Stark shift of ClNO at 300 kV/cm

Treat ClNO as a rigid rotor with principal axes a, b and c, ignoring nuclear spin. Its calculated dipole (B3LYP/def2-TZVPPD) is 2 D along the a axis and 0.16 D along the b axis. With no angular momentum about the field, a state is a function of the field's direction n = (x, y, z) in the frame (a, b, c). In GHz, with its rounded rotational constants, a coupling of 0.5034 per D·kV/cm and L = −i n×∇ on the unit sphere,

H = 89.3 L_x² + 5.65 L_y² + 5.31 L_z² − 302x − 24y.

Bound its lowest eigenvalue E, and how well 300 kV/cm orients the dipole. All claims are about this model, not about experiment.

Bounds, including derived ones and any figure marked "at least", are rounded outwards (lower ones down, upper ones up), and the field term's minimum is rounded down. Gaps and percentages come from the printed bounds.

The field term alone gives E ≥ −302.953. To use the kinetic energy, take Barta's bound E ≥ min Hψ/ψ with ψ = exp(k·n). The linear part of this local energy is (10.96k_x − 302)x + (94.61k_y − 24)y, when k_z = 0, and the rest is −89.3(n×k)_x² − 5.65(n×k)_y² − 5.31(n×k)_z². Cancelling the linear part, with k ≈ (27.6, 0.254, 0), proves E ≥ −4296, worse than before. The better choice k = (4.9, 0.16, 0) has

Hψ/ψ ≈ −248.296x − 8.862y − 0.136x² + 8.326xy − 127.493y² − 137.943z².

Add 137.95(x² + y² + z² − 1), which is zero, and complete the squares:

137.8(x + 0.03021y − 0.9008)² + 10.33(y − 0.06592)² + 0.00742z² − 249.832.

Done in exact fractions, this gives E ≥ −249.84.

From above, k = (5.23, 0.17, 0) has |⟨n⟩| = coth 2|k| − 1/(2|k|) = 0.90444817, with |k| = 5.2327622, and energy (0.90444817/5.2327622)(5.48·5.23² + 47.305·0.17² − 302·5.23 − 24·0.17). Hence E ≤ −247.559.

For a convergent ladder, keep the spherical harmonics up to J, and within the rest replace the field term by its minimum, about −302.953. That lowers H and leaves only shell J + 1 coupled; higher shells lie above 5.31(J + 2)(J + 3) − 302.953. At J = 0 the coupled levels solve E = −302²/[3(−292.0 − E)] − 24²/[3(−208.3 − E)], the rest of shell 1 lies at −208.0, and the bound is the least of all these.

J | lower | Ritz (upper) | gap/|E| | time
0 | −374 | 0 | 151% | 8 ms
1 | −357 | −169 | 76% | 5 ms
2 | −328 | −222 | 43% | 5 ms
3 | −291 | −240 | 21% | 6 ms
4 | −257 | −245 | 4.8% | 8 ms
5 | −248.21 | −247.34 | 0.35% | 10 ms
6 | −247.635 | −247.569 | 0.027% | 10 ms
7 | −247.5996 | −247.5955 | 0.0017% | 10 ms
8 | −247.59771 | −247.59752 | 7.7×10⁻⁵% | 20 ms
9 | −247.59764 | −247.59762 | 8.1×10⁻⁶% | 20 ms

So the exponentials miss E by 0.91% from below and 0.016% from above, and the ladder passes them at J = 5 and J = 6. Second-order perturbation theory, −(302²/10.96 + 24²/94.61)/3 = −2776, is too low by at least 2500. Harmonic libration about the field, with quanta 56.72 and 61.17, gives half their sum less 302.953, or −244, too high by at least 3.5. Taken alone, the dipole along a gives [−247.25, −247.24] and the dipole along b gives [−2.0172, −2.0171]; their sum is too low by at least 1.6.

E is concave in the field, and its slope against the relative field is −√(302² + 24²)⟨cos⟩, for the angle between dipole and field. At 297 and 303 kV/cm it is at least −244.8615 and −250.3353, against at most −247.5976 midway. So (−244.8615 + 247.5976)/0.01 ≤ √(302² + 24²)⟨cos⟩ ≤ (−247.5976 + 250.3353)/0.01, and for ClNO ⟨cos⟩ lies in [0.90314, 0.90368]. The last Ritz state has ⟨n⟩ = (0.904, 0.029, 0), uncertified, for a dipole along (0.997, 0.079, 0). The next eigenvalue of this H, 10.96 above E without a field, lies in [−139.9082, −139.9069] by the last row's matrices, which is 107.689 to 107.691 above it.

Gaps and ratios use the printed bounds unless stated. Intermediate decimals and uncertified values are each rounded from full precision. The comparisons with E use the table's best bounds, which are tighter than the worked exponentials'.